Certifying the spin gap of a six-site cluster with nine bonds in the Hubbard model

The six sites have one orbital each, and the nine bonds are 1–2–3–4–5, 1–4, 2–4, 2–5, 2–6 and 4–6. The Hamiltonian is H = −t Σ hᵢⱼ + U Σ nᵢ↑nᵢ↓, where hᵢⱼ = Σσ (c†ᵢσ cⱼσ + h.c.) hops along a bond. Here t = −1 and U = 2, so energies are in units of |t|.

For seven electrons in this finite lattice model, E(S) is the lowest energy with total spin S. Which spin lies lowest, and by how much?

Bounds are rounded outwards (lower ones down, upper ones up). Gaps and percentages come from the rounded numbers.

The one-electron levels are −2.372, −1, 0 (three times) and 3.372, so seven free electrons leave an open shell, with three in the three orbitals at 0. That level is spanned by |1⟩ − |3⟩, |1⟩ − |5⟩ and |1⟩ − |6⟩.

S | multiplets | free electrons | E(S) ≤ (numerical eigenvector)
1/2 | 210 | −6.74 | −3.516
3/2 | 84 | −6.74 | −3.834
5/2 | 6 | −2.37 | −0.372

The trial states suggest Δ = E(1/2) − E(3/2) ≈ 0.318, but a positive lower bound on Δ needs a lower bound on E(1/2) above −3.834. We minimize ⟨H⟩ over moments for which ⟨A†B⟩ is a positive semidefinite matrix, and verify the dual solution in interval arithmetic. The sector enters as ⟨A†Z⟩ = 0 for Z = Σnᵢ − 7 and the total Sᶻ − S and S⁺, which annihilate a multiplet's top state. Operators that lead to an impossible sector are set to annihilate the state. Moments are averaged over the 48 permutations of the sites that preserve H. Rung 0 draws A and B from 1, cᵢσ, nᵢ, nᵢ↑nᵢ↓, cᵢ↑cᵢ↓ and the spins Sᵢ, and each later rung adds a family, all together with adjoints, spin-rotated images and i ↔ j.

rung | added | moments | seconds | E(1/2) ≥ | E(3/2) ≥ | Δ ≥ | Δ ≤
0 | – | 39 and 39 | 0.1 | −4.745 | −4.745 | −0.911 | 1.229
1 | nᵢ↓cᵢ↑ on the 6 sites | 53 and 53 | 0.1 | −4.161 | −3.865 | −0.327 | 0.349
2 | Sᶻᵢcⱼ↑ + S⁻ᵢcⱼ↓ on the 9 bonds | 96 and 96 | 0.2 | −3.758 | −3.837 | 0.076 | 0.321
3 | Sᶻᵢcₖ↑ + S⁻ᵢcₖ↓ on the 6 pairs i, k two bonds apart | 120 and 120 | 0.3 | −3.728 | −3.836 | 0.106 | 0.320
4 | c†ⱼ↓cᵢ↑cᵢ↓ on the 9 bonds | 167 and 167 | 0.5 | −3.701 | −3.835 | 0.133 | 0.319
5 | c†c and cc on all 15 pairs (the D, Q and G conditions) | 186 and 186 | 0.8 | −3.552 | −3.835 | 0.282 | 0.319
6 | nᵢcⱼ↑ on the 9 bonds | 230 and 230 | 1.1 | −3.547 | −3.835 | 0.287 | 0.319

Rung 2 is the first to prove Δ > 0, and the last bracket is 10% as wide as the expected gap. For the other spins, a certified diagonalization gives E(5/2) ≥ −0.373. So the ground state is a quartet, and these bounds put every other spin at least 0.287 higher. Here the sectors are small enough for verified Cholesky factorizations of H − E. With the numerical eigenvectors they give −3.5162 ≤ E(1/2) ≤ −3.5161 and −3.8349 ≤ E(3/2) ≤ −3.8348, so 0.3186 ≤ Δ ≤ 0.3188. The differences of each rung's two lower bounds, −0.296, 0.079, 0.108, 0.134, 0.283 and 0.288 from rung 1 on, are only estimates, and rung 1 has the sign opposite to the trial states'.

Fixing Sᶻ = 1/2 alone could never prove this order, since the quartet has such a component too. At rung 6 the bound with no condition on the spin is −3.836, against −3.547 for S = 1/2.

Some uncertified moments at rung 6, beside the symmetry-averaged trial states', are:

moment | S = 1/2, optimum | S = 1/2, trial | S = 3/2, optimum | S = 3/2, trial
⟨Sᶻ₁⟩ | 0.132 | 0.132 | 0.390 | 0.390
⟨Sᶻ₂⟩ | −0.014 | −0.015 | −0.029 | −0.029
⟨h₁₂⟩ | −0.651 | −0.655 | −0.675 | −0.675
⟨h₂₄⟩ | −1.215 | −1.226 | −1.213 | −1.213
electrons per orbital at −2.372 | 1.938 | 1.940 | 1.983 | 1.983
electrons per orbital at −1.000 | 1.988 | 1.990 | 1.991 | 1.991
electrons per orbital at 0.000 | 1.009 | 1.011 | 1.000 | 1.000
electrons per orbital at 3.372 | 0.049 | 0.038 | 0.026 | 0.026

For other values of U the first rungs give these lower bounds on Δ.

U | E(3/2) ≤ | E(1/2) ≤ | difference | rung 1 | rung 2 | rung 3 | rung 4 | rung 5 | rung 6
−8 | −20.751 | −28.094 | −7.343 | −8.079 | −7.926 | −7.859 | −7.546 | −7.389 | −7.358
−2 | −9.931 | −11.584 | −1.653 | −1.973 | −1.901 | −1.885 | −1.733 | −1.656 | −1.656
1 | −5.255 | −5.054 | 0.201 | −0.175 | 0.040 | 0.074 | 0.078 | 0.194 | 0.195
4 | −1.178 | −0.767 | 0.411 | −0.546 | 0.105 | 0.135 | 0.191 | 0.295 | 0.318
8 | 3.616 | 4.022 | 0.406 | −0.753 | 0.052 | 0.112 | 0.192 | 0.242 | 0.279
16 | 12.292 | 12.634 | 0.342 | −0.855 | −0.057 | 0.046 | 0.121 | 0.171 | 0.206